Hexadecapole sum rules for the m = 1 state of planar hydrogen, and the bounds that they give

In atomic units and the continuum, H = −½∇² − 1/r in the plane, and ψ is its nodeless state with m = 1, of energy E = −2/9. The operator W = (x + iy)⁴ raises its angular momentum by 4. Let w be the weights of the normalized Wψ on the levels of H, continuum included, and ω their energies above E, in units of 2|E|. From the sums t_k = Σw/ωᵏ, bound P = Σwω/(ω² − ν²), this channel's part of the response at the real frequency ν = 1/3; and this channel's mean excitation energy I, defined by t₋₁ ln I = Σwω ln ω. Bounds are rounded outwards. Widths are taken from the printed bounds; other table entries, intermediate steps and diagnostics use unrounded values.

With s = 2r/3, the reduced radial function of Wψ is g = s^(11/2) e⁻ˢ, with the moments ⟨s⁻²⟩ = 2/55, ⟨s⁻¹⟩ = 2/11, ⟨s⟩ = 6, ⟨s²⟩ = 39 and ⟨s³⟩ = 273. In its channel, K = (H − E)/(2|E|) acts as K sʲg = [(j + 4)sʲ⁻¹ − ½j(j + 10)sʲ⁻²]g. Its lowest levels are ω₁ = ½(1 − (3/11)²) = 56/121 and ω₂ = ½(1 − (3/13)²) = 80/169, and the continuum starts at ½. Since Kg = 4g/s, t₋₁ = 8/11 and t₋₂ = 32/55.

Inverse powers stay polynomial (Dalgarno–Lewis). Matching from the top power down gives K⁻¹g = (11/40 + s/5)g, K⁻²g = (297/1600 + 27s/200 + s²/30)g and K⁻³g = (79013/448000 + 7183s/56000 + 319s²/8400 + s³/210)g. So t₁ = 11/40 + 6/5 = 59/40, t₂ = ‖K⁻¹g‖²/‖g‖² = 121/1600 + 33/50 + 39/25 = 3673/1600, and likewise t₃ = 238531/64000, t₄ = 16027057/2560000 and t₅ = 7751672653/716800000. All sums to t₁₈ take 34 ms in exact arithmetic. They are moments in u = 1/ω, which lies between 0 and 121/56. Gauss's rule with k free nodes matches 2k moments, and Radau's, with one more node fixed, matches 2k + 1. If a function's next derivative keeps one sign, so does the error of either.

P is the integral of v/(1 − v/9) over v = u², with weights wω whose moments are t₋₁, t₁, t₃, …; these rules are its Padé approximants. The mean is t₁/t₋₁ = 649/320, and the function is convex, so P ≥ (59/40)/(1 − 649/2880) = 4248/2231 ≈ 1.904. The variance of v is 129459/128000. All derivatives are positive, so a node at the end, 1/ω₁² = 14641/3136, gives an upper bound. It takes the share 0.12668 and leaves the rest at 1.6451, so P ≤ (8/11)(0.12668×9.7010 + 0.87332×2.0131) ≈ 2.173.
k | last sum used | Gauss | Radau | width/P
1 | t₃ | 1.90 | 2.18 | 13%
2 | t₇ | 2.0939 | 2.1020 | 0.39%
3 | t₁₁ | 2.10003 | 2.10030 | 0.013%
4 | t₁₅ | 2.1002455 | 2.1002548 | 0.00044%
The closed-form spectrum gives P = 2.10025 to six digits (uncertified).

For I, −ln u has positive even derivatives, so Gauss's rule for the weights wω is too low. Those of −u ln u are negative, so the rule for wω² is too high. One node each gives t₋₁/t₀ = 8/11 ≤ I ≤ t₋₂/t₋₁ = 4/5. Two nodes are the roots of 33/20 − 107u/40 + u² and of 11/8 − 99u/40 + u². They put 0.3270 at 0.9648 and 0.4002 at 1.710 in the first case, and 0.2817 at 0.8420 and 0.3001 at 1.633 in the second.
k | last sum used | lower | upper | width/I
1 | t₀ | 0.727 | 0.800 | 9.6%
2 | t₂ | 0.7563 | 0.7601 | 0.50%
3 | t₄ | 0.75849 | 0.75896 | 0.062%
4 | t₆ | 0.758773 | 0.758860 | 0.011%
5 | t₈ | 0.758824 | 0.758846 | 0.0029%
6 | t₁₀ | 0.7588363 | 0.7588423 | 0.00079%
The closed-form spectrum gives I = 0.758841 to six digits (uncertified).